The ground-state spin of Mn₃Fe₃ as a triangle with a dangling site on each vertex

Sites 1, 2, 3 are Mn²⁺ (s = 5/2); sites 4, 5, 6 are Fe³⁺ (s = 5/2). H = Σ J Sᵢ·Sⱼ over 6 bonds (model values, cm⁻¹):
J = 4 on 1–2, 1–3, 1–4, 2–3, 2–5, 3–6
Without diagonalizing, which total spin from 0 to 15 has the least energy E(S)? M is the total Sᶻ.

Bounds are rounded outwards (lower ones down, upper ones up). Differences and the percentage come from the printed bounds.

Lieb–Mattis fails on the loop 1–2–3–1, with its 3 antiferromagnetic bonds. A best collinear state turns 2, 3, 4 down and frustrates 2–3, for an energy −150 + 2×25 = −100 and |M| = 0.

S(A) sums the spins on the sites A, and a ⊗ b → c gives the sizes of two spins and of their sum. In a coupled state Sᵢ acts as gᵢS(A) (projection theorem), with g = 1 at first. Joining A to B adds the energy K times the product S(A)·S(B), where K = Σ J gᵢgⱼ over the bonds between them:
  Align S(2,6) to 5: g = 1/2.
  S(2,6) with S₅, 5 ⊗ 5/2 → 5/2: product (8.75 − 30 − 8.75)/2 = −15, K = 4×(1/2) = 2, energy −30; g scales by (30 − 15)/8.75 = 12/7 and −5/7.
  S(2,5,6) with S₃, 5/2 ⊗ 5/2 → 1: product (2 − 8.75 − 8.75)/2 = −7.75, K = 2×4×(6/7) = 48/7, energy −372/7; g scales by 1/2 and 1/2.
  S(2,3,5,6) with S₄, 1 ⊗ 5/2 → 7/2: product (15.75 − 2 − 8.75)/2 = 2.5, K = 0, energy 0; g scales by (2 + 2.5)/15.75 = 2/7 and 5/7.
  S₁ with S(2…6), 5/2 ⊗ 7/2 → 1: product (2 − 8.75 − 15.75)/2 = −11.25, K = 4×(6/49) + 4×(1/7) + 4×(5/7) = 192/49, energy −2160/49.
So min E ≤ −30 − 372/7 − 2160/49 = −6234/49, with S = 1. A matrix-product state certifies E(0) ≤ −137.51. Any sector with a lower bound above that is out.

Split H − 8M into solvable pieces, whose minima add up to a lower bound. M′ is a piece's own M:
  4 S₁·S₄ − 8M′ is least at 5/2 ⊗ 5/2 → 1: 4×(−7.75) − 8×1 = −39; likewise S₂·S₅ and S₃·S₆
  2 S(1,2,3)² is least at spin 1/2: 2×0.75 = 1.5
The pieces' fields total 8 on every site. Subtract the squares' s(s+1) terms, 52.5. The sum is −3×39 + 1.5 − 52.5 = −168, so at M = S, E(S) ≥ −168 + 8S. That reaches −137.51 at S ≈ 3.81, and excludes S ≥ 4.

A moment bound minimizes ⟨H⟩ requiring only ⟨O†O⟩ ≥ 0 for spin polynomials O of a given degree (at degree 3, scalars and vectors on connected sites), and that S² acts as S(S+1) in the moments used. Optimality adds two facts about a sector's lowest state: ⟨[H, Sᵢ·Sⱼ×Sₖ]⟩ = 0, and ⟨[O, [H, O]]⟩ ≥ 0 for O = Σ c Sᵢ·Sⱼ. Certified bounds on E(S) (costs are for S = 0), with a dash where one wasn't run:
S | multiplets | degree 1 (4 moments, <0.1 s) ≥ | degree 2 (30, <0.1 s) ≥ | + optimality (30, <0.1 s) ≥ | + degree 3 (71, 0.1 s) ≥ | trial ≤
0 | 111 | −157.51 | −139.86 | −139.11 | −137.64 | −137.51
1 | 315 | −156.16 | −138.54 | −137.81 | −136.42 | −135.22
2 | 475 | −153.43 | −135.76 | – | – | –
3 | 575 | −149.19 | −131.38 | – | – | –
The spins not listed are already excluded.

Degree 1 removes none; degree 2 removes S = 2 and 3; optimality removes none; degree 3 removes S = 1. E(0) is enclosed to 0.13 cm⁻¹ (0.095% of 137.51). So the ground state has S = 0, as the collinear state suggests. The lowest level of another spin lies between −136.42 + 137.51 = 1.09 and −135.22 + 137.64 = 2.42 cm⁻¹ higher.

Uncertified, symmetrized ⟨Sᵢ·Sⱼ⟩ at S = 0 in the last relaxation (trial state in brackets), for one bond of each symmetry class: −3.40 (−3.40) on 1–2, −8.07 (−8.06) on 1–4.